Which operators carry a lower bound: the π and unpaired electrons of the triplet [CH]OC=S

The triplet C₂H₂OS (SMILES [CH]OC=S, with its heavy atoms numbered from the left). Bond lengths in Å: C3–S 1.65. We keep 6 electrons in 5 localized ROHF/6-31G orbitals of the triplet, and freeze the other 32. Filled in the mean field: 1 = p(O), 2 = π(C3–S). Half filled: 3 = sp(C1), 4 = p(C1). Empty: 5 = π*(C3–S).

Let a_p and b_p remove an up and a down electron from orbital p, and E_pq = a_p†a_q + b_p†b_q. Then H = Σ h_pq E_pq + ½ Σ (pq|rs) (E_pq E_rs − δ_qr E_ps) is defined by these rounded integrals, with h_pq = h_qp and (pq|rs) = (qp|rs) = (rs|pq). Any others are set to zero. That can drop small repulsion integrals. With that and the rounding, this H is only a model of the active space. Energies are in millihartree.
h11 = −2499, h22 = −1614, h33 = −1963, h44 = −1873, h55 = −1599, h12 = −59, h14 = 12, h15 = 155, h24 = 84, h25 = −184, h45 = −69
(11|11) = 674, (11|22) = 240, (11|33) = 345, (11|44) = 378, (11|55) = 348, (22|22) = 397, (22|33) = 156, (22|44) = 176, (22|55) = 375, (33|33) = 618, (33|44) = 495, (33|55) = 205, (44|44) = 523, (44|55) = 229, (55|55) = 441
(12|12) = 8, (13|13) = 6, (14|14) = 52, (15|15) = 56, (24|24) = 10, (25|25) = 108, (34|34) = 48, (35|35) = 3, (45|45) = 25
(11|12) = −4, (11|14) = −80, (11|15) = −126, (11|24) = −21, (11|25) = 70, (11|45) = 50, (22|12) = 7, (22|14) = −31, (22|15) = 31, (22|24) = 16, (22|25) = −10, (22|45) = −44, (33|12) = −7, (33|14) = 62, (33|15) = −29, (33|24) = −30, (33|25) = 30, (33|45) = 64, (44|12) = −6, (44|14) = 63, (44|15) = −31, (44|24) = −31, (44|25) = 32, (44|45) = 65, (55|12) = 22, (55|14) = −46, (55|15) = 16, (55|24) = −7, (55|25) = 74, (55|45) = −35
(12|14) = −3, (12|15) = 11, (12|24) = −5, (12|25) = 24, (12|45) = −6, (13|34) = 12, (14|15) = 25, (14|24) = −5, (14|25) = −12, (14|45) = 10, (15|25) = 5, (15|45) = −25, (23|34) = −3, (24|25) = −27, (24|45) = −6, (34|35) = 8

E₀ is the lowest energy of this finite-basis H for 6 electrons with total spin 1. ⟨H⟩ is linear in the moments γ_pq = ⟨E_pq⟩ and Γ(pq|rs) = ⟨E_pq E_rs⟩ − δ_qr γ_ps, the spin-free one- and two-electron reduced density matrices (RDMs). As H is real, we can take the state to be real, with γ_pq = γ_qp and Γ(pq|rs) = Γ(rs|pq) = Γ(qp|sr). Minimizing ⟨H⟩ over all values of the moments that meet a chosen set of necessary conditions is a semidefinite program, and gives a lower bound (the variational 2-RDM method, or bootstrap).

Our operators are the excitations E_pq, the triplet excitations M_pq = √6 b_p†a_q, the singlet pairs S_pq = b_q a_p + b_p a_q, the triplet pairs T_pq = √6 a_q a_p, the hole pairs S† and T†, and c_p = √2 a_p and c†. The square roots only clear fractions. Averaging a state over all directions of its spin leaves γ and Γ unchanged, so we always do so, for trial states too. Then γ and Γ determine the averages of our operators' products. Normal ordering gives
⟨E_pq†E_rs⟩ = δ_pr γ_qs + Γ(qp|rs)
⟨M_pq†M_rs⟩ = 3δ_pr γ_qs − Γ(qp|rs) − 2Γ(qs|rp)
⟨S_pq†S_rs⟩ = Γ(pr|qs) + Γ(ps|qr)
⟨T_pq†T_rs⟩ = Γ(pr|qs) − Γ(ps|qr)
For holes, add 2δ_pq w_rs + 2δ_rs w_pq − δ_ps w_rq − δ_rq w_ps to each Γ(pq|rs), where w = δ − γ.

The N-representability conditions that we impose are:
- Sum rules, two for the number of electrons and one for the total spin: R = Σ γ_pp − 6, R_pq = Σ_r Γ(pq|rr) − 5γ_pq and V = Σ Γ(pq|qp) + 10 are zero.
- Box bounds: 0 ≤ γ_pp ≤ 2, 0 ≤ Γ(pp|qq) ≤ 4, and any other γ is within ±1 and Γ within ±2.
- ⟨A†A⟩ ≥ 0 for each single operator A above.
- The square O†O has ⟨O†O⟩ ≥ 0 for every real combination O of the operators in a chosen basis, so that their moment matrix ⟨A†B⟩ is positive semidefinite. It has a block for each type of operator, and the constant 1 counts as type E. Complete blocks give the P (S, T), Q (S†, T†) and G (E, M) conditions.

This H is small enough to diagonalize, so we do that first. To make a trial state, we take the main kets of the exact lowest state, and optimize and round their amplitudes. This trial state, which we don't normalize, gives an upper bound. In its kets, pq creates the singlet pair a_p†b_q† + a_q†b_p†, pp creates a_p†b_p†, and a lone p creates a_p†.
ψ = 50|11 22 3 4⟩ − 10|11 55 3 4⟩ − 3|11 44 3 5⟩ + 2|11 45 2 3⟩ − 2|22 55 3 4⟩ + |11 25 3 4⟩ − |11 44 2 3⟩ + |22 44 3 5⟩ − |22 45 1 3⟩ + |22 55 1 3⟩
Its energy is U ≈ −7584.698, and its correlation energy, counted from its first ket, is 27. The orbitals hold 2.00, 1.91, 1.00, 1.00 and 0.09 electrons. By the gap we mean U minus the lower bound, and by a gain or loss a rise or fall of the lower bound. We also use E₀ to judge our progress and decide when to stop.

We start with all 111 operators in the basis. The bound is then −7588.92, and the gap is 4.22. Adding the T1 and T2 conditions as well, ⟨O†O + OO†⟩ ≥ 0 for every cubic O, would leave 0.599. The question is which of our operators the bound needs, if we let the gap grow to a limit of about 18. Choices are made before rounding, and ties or very near ties are broken arbitrarily. Gains, losses and computed bounds follow from the rounded gaps, so a very small gain or loss shows as zero. Moments, matrix entries, weights and other diagnostics are each rounded from unrounded values, so they can disagree in the last digits, or show as zero when small. Numbers are computed in floating point unless they are called proved. Proved bounds are rounded outwards, and the windows between them come from the printed numbers, as do percentages. By the minimizer we mean the optimal moments, taken near their analytic centre if they aren't unique.

Leaving aside the smallest blocks:
block | operators | gap without it | gap with no other block
E | 26 | 248.7 | 67.9
M | 25 | 6.75 | 1193
S | 15 | 7.56 | 1950
S† | 15 | 20.19 | 1575
T | 10 | 4.22 | 6299
T† | 10 | 4.52 | 5826

The dual solution is a certificate: it writes ⟨H⟩ as the bound plus nonnegative terms, such as weighted squares. A term's slack is its value in ψ, so the slacks add up to the gap and show where the bound, or ψ, falls short. In a tight certificate, an operator's square can therefore have a large weight only if the operator nearly annihilates ψ. A certificate's split into squares isn't unique, so squares that we quote in different places can come from different splits.

These are some of the certificate's main squares:
weight | operator | slack
181 | E55 + 0.95 E22 + 0.58 E11 − 3.06 + … | 0.63
137 | S25† − 0.31 S22† − 0.27 S24† + 0.17 S11† + … | 0.06
66 | M15 − 0.24 M11 − 0.15 M22 + 0.12 M14 + … | 0.73
57 | S11† + 0.28 S22† + 0.13 S44† + 0.1 S55† + … | 0.14
37 | S22† − 0.45 S14† + 0.36 S12† + 0.22 S55† + … | 0.11
30 | S55 − 0.51 S45 + 0.22 S22 + 0.18 S44 + … | 0.61
24 | M25 + 0.42 M11 − 0.2 M52 + 0.19 M14 + … | 0.18
18 | E25 − 0.84 E15 + 0.34 E44 − 0.37 + … | 0.17
The sum E22 + E55 counts the electrons in π(C3–S) and π*(C3–S) together, and that number fluctuates much less than its parts: its variance is 0.013 in ψ, against 0.16 for E55 alone.
Since S25† puts an electron into the nearly full π(C3–S), it nearly annihilates ψ, and its square averages to only 0.010 there.
Since M15 puts an electron into the nearly full p(O), it nearly annihilates ψ, and its square averages to only 0.013 there.

Losses from leaving out sum rules instead: the R_pp → 0.37; the other R_pq → 0.00; the spin rules → 0.35; all but R → 0.85.

We first remove the whole of blocks T, c and c†, which leaves a gap of 4.22. We then try removing each operator in turn, and drop E13, E23, E31, E33, E53, M13, M23, M31, M32, M34, M35, M43, M53, S13, S15, S23, S25, S34, S35, T13†, T23†, T34†, T35† and T45†, which add little. That leaves a gap of 4.27. From here we remove one operator at a time. Removing an operator is like adding an infinite ε to its diagonal entry in the moment matrix. As ε grows, the bound falls at the rate Z, the operator's diagonal entry in the certificate's Gram matrix. But Z shrinks as other operators take over, at first over the range r = −Z/(dZ/dε). So Zr is a rough guide to the loss. It is usually too low, and far too low if the others can't take over fully. One extra solve gives Z and r for every operator, from the interior-point solver's Hessian on the central path at a barrier weight of gap/200. The first time, we try every removal by solving again. After that we try the four with the least Zr, five at random, and those that lost least when last tried. We take the one that loses least, and the tables show it with a random sample of the others that we tried.

Next we remove these, with the gap after each: S12 → 4.29; M33 → 4.31; T12† → 4.34; S33 → 4.38; E32 → 4.41; M21 → 4.47.

With 61 operators left, the gap is 4.47. We try 10 removals, and show 6.
operator | Z | r | Zr | loss
E22 | 169 | 0.063 | 11 | 273.6
M12 | 2.9 | 0.020 | 0.058 | 0.08
M22 | 4.7 | 0.013 | 0.061 | 0.15
M24 | 0.60 | 0.10 | 0.060 | 0.06
S35† | 0.094 | 0.54 | 0.051 | 0.06
T14† | 7.9 | 0.014 | 0.11 | 0.06
We remove T14†, which puts a triplet pair into p(O) and p(C1).
The new minimizer has γ45 = −0.07 (−0.01 in ψ; coefficient −138 in ⟨H⟩, counting every term with this moment). For A = T14† and B = T15†,
⟨A†A⟩ = 6 − 3γ11 − 3γ44 + Γ(11|44) − Γ(14|41) = 0
⟨A†B⟩ = −3γ45 + Γ(11|45) − Γ(14|51) = 0.0065, ⟨B†B⟩ = 6 − 3γ11 − 3γ55 + Γ(11|55) − Γ(15|51) = 0.000
So O = A − B has ⟨O†O⟩ = −0.013, against 0.011 in ψ.

With 60 operators left, the gap is 4.53. We try 9 removals, and show 6.
operator | Z | r | Zr | loss
E43 | 4.7 | 0.064 | 0.30 | 0.45
M12 | 3.0 | 0.018 | 0.054 | 0.07
M22 | 5.2 | 0.012 | 0.062 | 0.15
M44 | 0.19 | 1.7 | 0.32 | 0.57
S13† | 13 | 0.035 | 0.46 | 47.9
S35† | 0.090 | 0.53 | 0.048 | 0.06
We remove S35†, which puts a singlet pair into sp(C1) and π*(C3–S). That makes E11 matter more: its loss rises from 15.89 to 21.49.
The new minimizer has Γ(34|53) = 0.08 (0.00 in ψ; coefficient 16 in ⟨H⟩) and γ45 = −0.08 (−0.01 in ψ; coefficient −138 in ⟨H⟩). For A = S34† and B = S35†,
⟨A†A⟩ = 2 − γ33 − γ44 + Γ(33|44) + Γ(34|43) = 0
⟨A†B⟩ = −γ45 + Γ(33|45) + Γ(34|53) = 0.071, ⟨B†B⟩ = 2 − γ33 − γ55 + Γ(33|55) + Γ(35|53) = 0.92
So O = A − 0.1B has ⟨O†O⟩ = −0.0050, against 0.012 in ψ.

Next we remove these, with the gap after each: M24 → 4.65; M12 → 4.73; S11 → 4.89.

With 56 operators left, the gap is 4.89. We try 12 removals, and show 6.
operator | Z | r | Zr | loss
E21 | 1.8 | 0.071 | 0.13 | 0.24
E41 | 0.22 | 0.52 | 0.11 | 0.16
M25 | 19 | 0.028 | 0.53 | 0.41
M44 | 0.18 | 1.8 | 0.32 | 0.69
M55 | 1.4 | 0.051 | 0.071 | 0.21
S24 | 0.25 | 0.81 | 0.20 | 0.24
We remove E41, which moves an electron from p(O) to p(C1). That makes E11 matter more: its loss rises from 22.48 to 30.3.

With 55 operators left, the gap is 5.05. We try 14 removals, and show 6.
operator | Z | r | Zr | loss
E14 | 44 | 0.065 | 2.9 | 181.7
E44 | 4.8 | 0.029 | 0.14 | 2.89
E54 | 0.22 | 0.58 | 0.13 | 0.22
S23† | 5.4 | 0.014 | 0.076 | 12.07
T15† | 26 | 0.020 | 0.52 | 0.60
T24† | 1.9 | 0.13 | 0.25 | 0.34
We remove E54, which moves an electron from p(C1) to π*(C3–S).

With 54 operators left, the gap is 5.27. We try 13 removals, and show 7.
operator | Z | r | Zr | loss
E22 | 177 | 0.078 | 14 | 387
E51 | 0.23 | 0.88 | 0.20 | 0.28
M22 | 4.7 | 0.024 | 0.11 | 0.31
M54 | 0.15 | 2.2 | 0.33 | 0.64
M55 | 1.1 | 0.058 | 0.064 | 0.21
S24 | 0.30 | 0.86 | 0.26 | 0.33
T24† | 1.8 | 0.13 | 0.23 | 0.30
We remove M55, which flips the spin in π*(C3–S).
The new minimizer has Γ(55|55) = 0.110 (0.080 in ψ), Γ(45|55) = 0.022 (−0.011 in ψ; coefficient −70 in ⟨H⟩), γ45 = −0.079 (−0.01 in ψ; coefficient −138 in ⟨H⟩), γ44 = 1.00, γ55 = 0.110, Γ(44|55) = 0.10, Γ(45|45) = −0.02 and Γ(45|54) = 0.01. For O = M55 + 0.3 M45 + 0.1 M54,
⟨O†O⟩ = [3γ55 − 3Γ(55|55)] + 0.09[3γ55 − 2Γ(44|55) − Γ(45|54)] + 0.01[3γ44 − 2Γ(44|55) − Γ(45|54)] − 1.8Γ(45|55) + 0.2[3γ45 − 3Γ(45|55)] − 0.18Γ(45|45) = 0.000 + 0.011 + 0.028 − 0.040 − 0.061 + 0.004 = −0.058, against 0.089 in ψ.

With 53 operators left, the gap is 5.48. We try 15 removals, and show 8.
operator | Z | r | Zr | loss
E12 | 23 | 0.010 | 0.23 | 0.39
E21 | 1.7 | 0.075 | 0.13 | 0.20
E42 | 0.44 | 0.41 | 0.18 | 0.24
M14 | 13 | 0.024 | 0.31 | 0.43
M22 | 7.0 | 0.036 | 0.25 | 0.67
S13† | 13 | 0.025 | 0.33 | 48.0
S23† | 5.9 | 0.014 | 0.083 | 12.04
T24† | 1.8 | 0.13 | 0.23 | 0.35
We remove E21, which moves an electron from p(O) to π(C3–S).
The new minimizer has γ22 = 1.899 (1.911 in ψ) and γ14 = 0.04 (0.00 in ψ; coefficient 24 in ⟨H⟩). For A = E12, B = E24, C = E21 and D = E55,
⟨A†A⟩ = γ22 + Γ(12|21) = 0.00729
⟨A†B⟩ = Γ(12|42) = −0.0094, ⟨B†B⟩ = γ44 + Γ(24|42) = 0.0323
⟨A†C⟩ = Γ(12|12) = 0.0165, ⟨B†C⟩ = γ14 + Γ(12|24) = 0.0079, ⟨C†C⟩ = γ11 + Γ(12|21) = 0.090
⟨A†D⟩ = Γ(12|55) = 0.0223, ⟨B†D⟩ = Γ(24|55) = 0.002, ⟨C†D⟩ = Γ(12|55) = 0.022, ⟨D†D⟩ = γ55 + Γ(55|55) = 0.224
So O = A + 0.3B − 0.2C − 0.1D has ⟨O†O⟩ = −0.00085, against 0.0059 in ψ.

With 52 operators left, the gap is 5.68. We try 11 removals, and show 7.
operator | Z | r | Zr | loss
E14 | 39 | 0.10 | 3.9 | 197.9
E35 | 11 | 0.043 | 0.47 | 34.8
E42 | 0.45 | 0.39 | 0.18 | 0.18
E51 | 0.25 | 1.0 | 0.25 | 0.35
M11 | 8.5 | 0.019 | 0.16 | 0.19
M45 | 1.2 | 0.22 | 0.26 | 0.52
T24† | 1.8 | 0.13 | 0.23 | 0.35
We remove E42, which moves an electron from π(C3–S) to p(C1).

With 51 operators left, the gap is 5.86. We try 11 removals, and show 6.
operator | Z | r | Zr | loss
1 | 1998 | 0.0054 | 11 | 193.6
E51 | 0.27 | 1.0 | 0.27 | 0.38
M11 | 8.0 | 0.022 | 0.18 | 0.20
M14 | 14 | 0.029 | 0.41 | 0.58
S44 | 3.0 | 0.069 | 0.21 | 4.81
S12† | 8.8 | 0.010 | 0.088 | 0.37
We remove M11, which flips the spin in p(O).
The new minimizer has Γ(11|14) = 0.05 (0.00 in ψ; coefficient −160 in ⟨H⟩). For A = M14, B = M11 and C = M51,
⟨A†A⟩ = 3γ44 − 2Γ(11|44) − Γ(14|41) = 0.014
⟨A†B⟩ = 3γ14 − 3Γ(11|14) = −0.0176, ⟨B†B⟩ = 3γ11 − 3Γ(11|11) = 0.015
⟨A†C⟩ = −3Γ(14|15) = 0.18, ⟨B†C⟩ = −3Γ(11|15) = 0.01, ⟨C†C⟩ = 3γ11 − 2Γ(11|55) − Γ(15|51) = 5.65
So O = A + 0.8B − 0.03C has ⟨O†O⟩ = −0.011, against 0.011 in ψ.

With 50 operators left, the gap is 6.06. We try 11 removals, and show 6.
operator | Z | r | Zr | loss
E35 | 11 | 0.048 | 0.53 | 34.8
E51 | 0.21 | 1.0 | 0.21 | 0.28
M42 | 0.32 | 2.1 | 0.67 | 1.27
M52 | 1.1 | 1.1 | 1.2 | 1.17
S23† | 5.9 | 0.016 | 0.094 | 12.05
T24† | 1.6 | 0.15 | 0.24 | 0.39
We remove E51, which moves an electron from p(O) to π*(C3–S).
The new minimizer has γ45 = −0.08 (−0.01 in ψ; coefficient −138 in ⟨H⟩). For A = E15, B = E24, C = E14 and D = E51,
⟨A†A⟩ = γ55 + Γ(15|51) = 0.0243
⟨A†B⟩ = Γ(15|42) = −0.0119, ⟨B†B⟩ = γ44 + Γ(24|42) = 0.0357
⟨A†C⟩ = γ45 + Γ(14|51) = −0.0147, ⟨B†C⟩ = Γ(14|42) = 0.0046, ⟨C†C⟩ = γ44 + Γ(14|41) = 0.0361
⟨A†D⟩ = Γ(15|15) = −0.113, ⟨B†D⟩ = Γ(15|24) = −0.110, ⟨C†D⟩ = Γ(14|15) = −0.058, ⟨D†D⟩ = γ11 + Γ(15|51) = 1.89
So O = A + 0.6B + 0.5C + 0.1D has ⟨O†O⟩ = −0.0027, against 0.024 in ψ.

With 49 operators left, the gap is 6.34. We try 8 removals, and show 5.
operator | Z | r | Zr | loss
M45 | 1.4 | 0.30 | 0.42 | 0.96
S11† | 89 | 0.38 | 34 | 115.6
S12† | 7.1 | 0.017 | 0.12 | 0.38
S23† | 6.1 | 0.016 | 0.10 | 12.04
S25† | 134 | 0.17 | 23 | 73.5
We remove S12†, which puts a singlet pair into p(O) and π(C3–S). That makes the constant matter more: its loss rises from 235.6 to 354.
The new minimizer has Γ(14|24) = 0.034 (0.000 in ψ; coefficient −10 in ⟨H⟩) and Γ(11|22) = 3.77 (3.81 in ψ). For A = S12†, B = S15† and C = S44†,
⟨A†A⟩ = 2 − γ11 − γ22 + Γ(11|22) + Γ(12|21) = 0.017
⟨A†B⟩ = −γ25 + Γ(11|25) + Γ(12|51) = −0.023, ⟨B†B⟩ = 2 − γ11 − γ55 + Γ(11|55) + Γ(15|51) = 0.01
⟨A†C⟩ = 2Γ(14|24) = 0.068, ⟨B†C⟩ = 2Γ(14|54) = 0.02, ⟨C†C⟩ = 4 − 4γ44 + 2Γ(44|44) = 0.10
So O = A + 0.7B − 0.6C has ⟨O†O⟩ = −0.073, against 0.0003 in ψ.

Next we remove T24†, which leaves a gap of 6.98.

With 47 operators left, the gap is 6.98. We try 13 removals, and show 7.
operator | Z | r | Zr | loss
E22 | 200 | 0.17 | 34 | 879
M22 | 7.3 | 0.060 | 0.44 | 29.9
S14 | 0.53 | 0.63 | 0.33 | 0.48
S44 | 3.8 | 0.10 | 0.38 | 5.25
S13† | 16 | 0.040 | 0.64 | 47.9
S55† | 3.2 | 1.3 | 4.2 | 17.19
T25† | 10 | 0.081 | 0.81 | 2.86
We remove S14, which takes a singlet pair from p(O) and p(C1).
The new minimizer has Γ(45|45) = −0.029 (0.000 in ψ; coefficient 25 in ⟨H⟩) and Γ(15|45) = 0.06 (0.02 in ψ; coefficient −50 in ⟨H⟩). For A = S55, B = S44, C = S14 and D = S22,
⟨A†A⟩ = 2Γ(55|55) = 0.216
⟨A†B⟩ = 2Γ(45|45) = −0.0581, ⟨B†B⟩ = 2Γ(44|44) = 0.074
⟨A†C⟩ = 2Γ(15|45) = 0.120, ⟨B†C⟩ = 2Γ(14|44) = 0.049, ⟨C†C⟩ = Γ(11|44) + Γ(14|41) = 1.00
⟨A†D⟩ = 2Γ(25|25) = −0.788, ⟨B†D⟩ = 2Γ(24|24) = 0.002, ⟨C†D⟩ = 2Γ(12|42) = −0.02, ⟨D†D⟩ = 2Γ(22|22) = 3.78
So O = A + 0.8B − 0.2C + 0.2D has ⟨O†O⟩ = −0.015, against 0.045 in ψ.

Next we remove S24, which leaves a gap of 7.96.

With 45 operators left, the gap is 7.96. We try 11 removals, and show 5.
operator | Z | r | Zr | loss
E24 | 7.0 | 0.068 | 0.48 | 48.9
E43 | 4.0 | 0.10 | 0.40 | 0.67
M54 | 0.36 | 3.5 | 1.3 | 2.60
S11† | 85 | 0.53 | 45 | 120.5
T25† | 11 | 0.11 | 1.2 | 3.75
We remove E43, which moves an electron from sp(C1) to p(C1).
The new minimizer has Γ(34|35) = −0.061 (0.00 in ψ; coefficient 16 in ⟨H⟩), Γ(35|53) = −0.13 (−0.05 in ψ; coefficient 3 in ⟨H⟩), γ33 = 1.01, γ55 = 0.13 and Γ(34|43) = −0.99. For O = E35 + 0.8 E43,
⟨O†O⟩ = [γ55 + Γ(35|53)] + 0.64[γ33 + Γ(34|43)] + 1.6Γ(34|35) = 0.000 + 0.013 − 0.098 = −0.085, against 0.045 in ψ.

Next we remove these, with the gap after each: S45 → 9.37; M45 → 10.57; M41 → 11.87; S22 → 12.53.

With 40 operators left, the gap is 12.53. We try 9 removals, and show 5.
operator | Z | r | Zr | loss
E35 | 11 | 0.020 | 0.22 | 34.3
M25 | 11 | 0.066 | 0.73 | 1.80
M44 | 0.66 | 2.8 | 1.8 | 2.70
M54 | 0.34 | 2.5 | 0.85 | 1.55
S23† | 11 | 0.033 | 0.36 | 12.13
We remove M54, which moves an electron from p(C1) to π*(C3–S) and flips its spin.
The new minimizer has Γ(11|55) = 0.29 (0.17 in ψ) and Γ(15|45) = 0.13 (0.02 in ψ; coefficient −50 in ⟨H⟩). For A = M15, B = M54 and C = M51,
⟨A†A⟩ = 3γ55 − 2Γ(11|55) − Γ(15|51) = 0.050
⟨A†B⟩ = −3Γ(15|45) = −0.40, ⟨B†B⟩ = 3γ44 − 2Γ(44|55) − Γ(45|54) = 2.64
⟨A†C⟩ = −3Γ(15|15) = 0.36, ⟨B†C⟩ = 3γ14 − 2Γ(14|55) − Γ(15|54) = 0.19, ⟨C†C⟩ = 3γ11 − 2Γ(11|55) − Γ(15|51) = 5.46
So O = A + 0.2B − 0.07C has ⟨O†O⟩ = −0.033, against 0.10 in ψ.

With 39 operators left, the gap is 14.08. We try 11 removals, and show 7.
operator | Z | r | Zr | loss
E22 | 197 | 0.44 | 87 | 909
E34 | 20 | 0.012 | 0.24 | 34.5
M25 | 11 | 0.076 | 0.84 | 2.04
M44 | 0.64 | 3.0 | 1.9 | 2.83
M51 | 0.24 | 3.7 | 0.89 | 2.06
M52 | 0.43 | 1.0 | 0.43 | 3.39
S25† | 87 | 0.058 | 5.0 | 76.1
We remove M25, which moves an electron from π*(C3–S) to π(C3–S) and flips its spin. That makes S22† matter more: its loss rises from 54.6 to 75.7.
The new minimizer has Γ(22|55) = 0.10 (0.02 in ψ) and Γ(15|24) = −0.27 (0.00 in ψ; coefficient 0 in ⟨H⟩). For A = M25, B = M14, C = M44 and D = M52,
⟨A†A⟩ = 3γ55 − 2Γ(22|55) − Γ(25|52) = 0.28
⟨A†B⟩ = −2Γ(12|54) − Γ(14|52) = −0.026, ⟨B†B⟩ = 3γ44 − 2Γ(11|44) − Γ(14|41) = 0.05
⟨A†C⟩ = −2Γ(24|45) − Γ(25|44) = −0.54, ⟨B†C⟩ = −3Γ(14|44) = −0.19, ⟨C†C⟩ = 3γ44 − 3Γ(44|44) = 2.84
⟨A†D⟩ = −3Γ(25|25) = 1.17, ⟨B†D⟩ = −Γ(14|25) − 2Γ(15|24) = 0.29, ⟨C†D⟩ = −2Γ(24|45) − Γ(25|44) = −0.54, ⟨D†D⟩ = 3γ22 − 2Γ(22|55) − Γ(25|52) = 5.50
So O = A + 0.8B + 0.2C − 0.2D has ⟨O†O⟩ = −0.19, against 0.10 in ψ.

Next we remove M44, which leaves a gap of 17.39.

Every removal that we try now would take the gap past our limit, so we stop. A check of all the removals shows that the cheapest, of M51, would raise it to 19.41. We end with these 37 operators, for which the bound is −7602.09 and the gap is 17.39:
Block E: all but E13, E21, E23, E31, E32, E33, E41, E42, E43, E51, E53 and E54
Block M: M14, M15, M22, M42, M51, M52
Block S: S44, S55
Block S†: all but S12† and S35†
Block T†: T15†, T25†

Losses don't add. Two operators that can stand in for each other lose more together than the sum, and two that need each other lose less. We try a random 40 of the 430 pairs that share an orbital or a block. These are the three that lose most relative to the sum, the two that lose least, and three more at random:
A | B | without A | without B | without both
1 | E55 | 450 | 516 | 646
E11 | E55 | 382 | 516 | 722
E11 | S15† | 382 | 59.6 | 990
E12 | M51 | 110.4 | 2.02 | 112.4
E15 | S11† | 322 | 264.8 | 949
E45 | S45† | 381 | 126.7 | 854
E52 | M22 | 8.27 | 33.3 | 135.9
M22 | M42 | 33.3 | 22.3 | 53.3

The sum-of-squares certificate for the conditions that we chose, rounded to rational numbers and verified in exact arithmetic, proves E₀ ≥ −7602.10. These are some of its main squares:
weight | operator | slack
255 | E55 + 0.87 E22 + 0.56 E11 − 2.99 + … | 2.0
94 | S11† − 0.65 S15† − 0.39 S14† + 0.14 S44† + … | 1.3
84 | S22† − 0.4 S25† + 0.22 S55† − 0.16 S45† + … | 0.5
77 | S14† + 0.35 S15† + 0.19 S44† + 0.16 S45† + … | 3.2
75 | E25 + 0.29 E15 + 0.2 E52 − 0.16 E22 + … | 0.6
49 | S25† − 0.42 S24† + 0.17 S15† + 0.06 S55† + … | 0.2
The sum E22 + E55 counts the electrons in π(C3–S) and π*(C3–S) together, and that number fluctuates much less than its parts: its variance is 0.013 in ψ, against 0.16 for E22 alone.

With the trial state, we have proved −7602.10 ≤ E₀ ≤ −7584.69, a window of 17.41, or 64% of ψ's correlation energy. Our earlier diagonalization gave E₀ ≈ −7585.25, so the lower bound is off by 16.85 and the upper by 0.56.